Bounds on the charge gap of a C₁₀H₁₀ non-Kekulé diradical with one square in the Pariser–Parr–Pople model

The molecule is C₁₀H₁₀, with the SMILES [CH2]C([CH2])=CC1=CC(C=C)=C1. Its 10 carbons, numbered in that order, have one π orbital each, and the 10 bonds are 1–2–3, 4–5–6–7–8–9, 2–4, 5–10 and 7–10. The Hamiltonian is H = −t Σ hᵢⱼ + U Σ nᵢ↑nᵢ↓ + Σ Vᵢⱼ(nᵢ − 1)(nⱼ − 1), where hᵢⱼ = Σσ (c†ᵢσ cⱼσ + h.c.) hops along a bond. Here t = 2.4 eV and U = 8 eV. The geometry is idealized as flat, with bonds of 1.4 Å, regular rings, radial bonds from the rings and 120° angles in the chains; 1–2–4–5, 2–4–5–6 and 10–7–8–9 are trans. The last sum has each pair of atoms once. At r Å apart, Vᵢⱼ is the screened form U/(2√(1 + 0.6117r²)) rounded to 0.01 eV, which at the shortest distances gives 2.70 eV at 1.40 Å, 2.17 eV at 1.98 Å and 1.87 eV at 2.42 Å.

E(N) is the lowest energy of this finite lattice model with N π electrons and any spin. We bound Δ = E(11) + E(9) − 2E(10), the model's ionization energy less its electron affinity.

Bounds are rounded outwards (lower ones down, upper ones up). Differences and percentages come from the printed numbers.

The Hückel levels are ±5.5420, ±4.2221, ±2.8395, ±0.9987 and 0 (twice) eV, so 10 free electrons leave an open shell, with two in the two orbitals at 0 eV. The interaction alone is least for occupations such as 1111111110, 1111111111 and 2111111111, with 9, 10 and 11 electrons. The graph is bipartite, so particle–hole symmetry gives E(11) = E(9) + 8 eV.

energy | N = 9 | N = 10 | N = 11 | second difference
free electrons | −27.2046 | −27.2046 | −27.2046 | 0.0000
least interaction energy | 0 | 0 | 8 | 8
best determinant found (upper bounds) | −17.713 | −15.998 | −9.713 | 4.570
Lanczos vector (upper bounds) | −18.954 | −17.328 | −10.954 | 4.748

The Lanczos vectors have spins 3/2, 1 and 3/2. To prove Δ > 0, lower bounds on E(9) and E(11) must add up to more than 2×(−17.328) = −34.656 eV. For each N we minimize ⟨H⟩ over moments for which ⟨A†B⟩ is a positive semidefinite matrix and ⟨A†(Σnᵢ − N)⟩ = 0, and verify the dual solution in interval arithmetic. For N = 9 and 11 every multiplet has a member with total Sᶻ = ½, so that is fixed too. Rung 0 draws A and B from 1, cᵢσ, nᵢ, nᵢ↑nᵢ↓, cᵢ↑cᵢ↓ and the spins Sᵢ, and each later rung adds a family, all together with adjoints, spin-rotated images and i ↔ j.

rung | added | most moments | seconds | E(9) ≥ | E(10) ≥ | E(11) ≥ | Δ ≥ | Δ ≤
0 | – | 615 | 0.8 | −27.568 | −27.205 | −19.568 | −12.480 | 24.502
1 | nᵢ↓cᵢ↑ on the 10 atoms | 885 | 1.4 | −22.057 | −19.782 | −14.057 | −1.458 | 9.656
2 | c†ᵢσ cⱼσ′ and cᵢσ cⱼσ′ on the 10 bonds | 2347 | 16 | −21.158 | −19.037 | −13.158 | 0.340 | 8.166
3 | Sᶻᵢcⱼ↑ + S⁻ᵢcⱼ↓ on the 10 bonds | 3243 | 33 | −20.253 | −18.057 | −12.253 | 2.150 | 6.206

Rung 2 is the first to prove Δ > 0. By the last, 10 electrons are favoured over both 9 and 11 for every chemical potential between −17.328 + 20.253 = 2.925 and −12.253 + 17.328 = 5.075 eV. The last brackets on the three energies are 1.299, 0.729 and 1.299 eV wide, which makes that on Δ 4.056 eV wide, or 85% of the trial states' |Δ|.

Rung 2 gives these bounds when it is told less about the sector.

rung 2 with | E(9) ≥ | E(10) ≥ | E(11) ≥ | Δ ≥ | Δ ≤
no condition on Sᶻ | −21.292 | −19.037 | −13.292 | 0.072 | 8.166
only ⟨Σnᵢ⟩ = N | −21.292 | −19.037 | −13.292 | 0.072 | 8.166

These are some of the last rung's uncertified moments, with the trial states' in brackets.

moment | N = 9 | N = 10 | N = 11
⟨n₁⟩ | 0.873 (0.932) | 1.000 (1.000) | 1.127 (1.068)
⟨n₂⟩ | 0.917 (0.958) | 1.000 (1.000) | 1.083 (1.042)
⟨n₃⟩ | 0.889 (0.943) | 1.000 (1.000) | 1.111 (1.057)
⟨n₄⟩ | 0.918 (0.830) | 1.000 (1.000) | 1.082 (1.170)
⟨n₅⟩ | 0.919 (0.876) | 1.000 (1.000) | 1.081 (1.124)
⟨n₆⟩ | 0.873 (0.948) | 1.000 (1.000) | 1.127 (1.052)
⟨n₇⟩ | 0.893 (0.811) | 1.000 (1.000) | 1.107 (1.189)
Σ⟨nᵢ↑nᵢ↓⟩ | 0.951 (1.068) | 1.302 (1.360) | 1.951 (2.068)

For the plain Hubbard model on the same graph, in units of t, rung 2 gives:

model | E(9) | E(10) | E(11) | Δ ≥ | trial Δ | Δ ≤
Hubbard, U = 1t | [−9.832, −9.533] | [−9.561, −9.283] | [−8.832, −8.533] | −0.098 | 0.500 | 1.056
Hubbard, U = 2t | [−8.836, −8.114] | [−8.199, −7.619] | [−6.836, −6.114] | −0.434 | 1.010 | 2.170
Hubbard, U = 4t | [−7.490, −6.349] | [−6.245, −5.314] | [−3.490, −2.349] | −0.352 | 1.930 | 3.792